Is there a gap in a weighted Fredkin chain?

Each site of an infinite chain has the states |u⟩, |d⟩, and H = Σhᵢ, where hᵢ acts on 3 consecutive sites as P₁ + P₂ + P₃, with orthogonal projectors on
P₁: |udu⟩ − 4|uud⟩
P₂: 2|dud⟩ − |udd⟩
P₃: |uuu⟩
Bound Δ, the infimum of the positive spectrum over all finite defects and domain walls between zero-energy states.

All bounds are rounded outwards (lower ones down, upper ones up). The percentage width comes from the printed bounds, as does the percentage after “at least”, which is rounded down.

The moves conserve the count N(d). Up to period 3, the repeating pattern on which no term acts is d.

Upper bounds. H maps a finite defect in such patterns only to other shapes and positions of it, and any positive level among these is at least Δ (z is the Bloch phase per step, tried at ±1). A search of hundreds of defects for low levels gave this example:
- …ddd u ddd… only hops, in steps of 1. On it 5H = 5 − 2z − 2z⁻¹. At z = 1 this is 1/5.

On 4 sites, h₁+h₂ splits the strings on which it acts into connected classes:
uuuu: 2
uuud uudu uduu: [[33,−4,0], [−4,17,−4], [0,−4,1]]/17, characteristic polynomial (x − 1)(289x² − 578x + 1), eigenvalues (17 − 12√2)/17, 1, (17 + 12√2)/17
uudd udud: [[97,−54], [−54,73]]/85, characteristic polynomial 85x² − 170x + 49, eigenvalues (85 − 6√85)/85, (85 + 6√85)/85
uddu duud dudu: [[17,0,−34], [0,80,−20], [−34,−20,73]]/85, characteristic polynomial x(85x² − 170x + 81), eigenvalues 0, (85 − 2√85)/85, (85 + 2√85)/85
uddd dudd ddud: [[1,−2,0], [−2,5,−2], [0,−2,4]]/5, eigenvalues 0, 3/5, 7/5
duuu: 1

On 5 sites, h₁+h₂+h₃ has these classes:
uuuuu: 3
uuuud uuudu uuduu uduuu: [[50,−4,0,0], [−4,34,−4,0], [0,−4,17,−4], [0,0,−4,18]]/17, characteristic polynomial (x − 2)(289x³ − 1445x² + 2008x − 820), eigenvalues 0.765, 1.24, 2, 3.00
uuudd uudud uuddu uduud ududu: [[182,−54,0,0,0], [−54,153,0,−20,0], [0,0,97,0,−54], [0,−20,0,85,−20], [0,0,−54,−20,78]]/85, eigenvalues 0.331, 0.927, 1.39, 1.71, …
uuddd ududd uddud duudd dudud: [[97,−54,0,0,0], [−54,90,−34,0,0], [0,−34,85,0,−34], [0,0,0,97,−54], [0,0,−34,−54,141]]/85, eigenvalues 0.287, 0.642, 1.06, 1.81, …
udduu duuud duudu duduu: [[17,0,0,−34], [0,165,−20,0], [0,−20,85,−20], [−34,0,−20,73]]/85, characteristic polynomial 1445x⁴ − 5780x³ + 7162x² − 2764x + 1, eigenvalues 0.000362, 0.789, 1.21, 2.00
udddu duddu dduud ddudu: [[17,−34,0,0], [−34,85,0,−34], [0,0,80,−20], [0,−34,−20,73]]/85, characteristic polynomial x(x − 1)(425x² − 850x + 337), eigenvalues 0, (85 − 2√374)/85, 1, (85 + 2√374)/85
udddd duddd ddudd dddud: [[1,−2,0,0], [−2,5,−2,0], [0,−2,5,−2], [0,0,−2,4]]/5, characteristic polynomial x(x − 1)(25x² − 50x + 17), eigenvalues 0, (5 − 2√2)/5, 1, (5 + 2√2)/5
duuuu: 2
dduuu: 1

A short certificate, checked exactly, is M = 0.6{h₁,h₂} + 0.4{h₂,h₃} + {h₁,h₃} + ΣᵢΣ_P aᵢ(P) Pᵢ ≥ 0, where h = ΣP:
projector | a₁, a₂, a₃ | 1 − Σa
P₁ | 0.4, 0.23, 0.19 | 0.18
P₂ | 0.2, 0.45, 0.17 | 0.18
P₃ | −0.8, 1.35, 0.27 | 0.18
The anticommutators have total weight 1 at each distance up to 2, as in H², and farther terms commute and have products ≥ 0. So the translates of M add up to at most H² − 0.18H, and Δ ≥ 0.18.

Lower bounds. Let εₘ be the least nonzero level of m consecutive terms with open ends. Terms more than 2 apart commute, so their products are ≥ 0, and ‖h‖ ≤ 1. Squaring the block and adding its translates, as Knabe did, then gives Δ ≥ (mεₘ − 2²)/(m − 2), which no length below makes positive. More flexibly, a semidefinite program makes Σᵢⱼhᵢhⱼ/(m − |i − j|) − γΣhᵢ/m + Y⊗1 − 1⊗Y ≥ 0 on the block, where Y acts on the excited states of m − 1 terms, within each class of strings that they connect. Over all translates Y cancels and only distant products are missing, so H² ≥ γH and Δ ≥ γ.
m | largest matrix | εₘ ≥ | in the class of | unknowns in Y | γ | seconds
3 | 5 | 0.000362 | udduu | 17 | 0.199999 | 0.03
4 | 9 | 0.00008 | uddduu | – | not run | <0.01
5 | 14 | 0.00002 | udddduu | – | not run | 0.01
6 | 28 | 0.000005 | uddddduu | – | not run | 0.02
7 | 48 | 0.000001 | udddddduu | – | not run | 0.03
8 | 90 | 0.0000003 | uddddddduu | – | not run | 0.05
9 | 165 | 0.00000008 | udddddddduu | – | not run | 0.1

What mattered at m = 3. Each version of that inequality is limited by a worst block state (uncertified), whose products at distance 0, 1, … add up to about the best γ, in units of its energy. With Y = 0 it has <1, 50, 50% of its energy on successive terms, whereas Y forces equal shares.
version | % of its energy in the leading parts of h | products by distance | γ
Y = 0 | P₁: 53, P₃: 47, the rest: <1 | 1.000, −1.500, ≈0 | none
full | P₂: 100 | 1.000, −0.800, ≈0 | 0.199999

So 0.199999 ≤ Δ ≤ 1/5, a width of under 0.001% of the upper bound. The level ε₉ ≤ 0.00000009, with ≈0, ≈0, ≈0, ≈0, ≈0, <1, <1, 50, 50% of its energy on successive terms, lies at least 99% below Δ: the ends put it inside the bulk gap.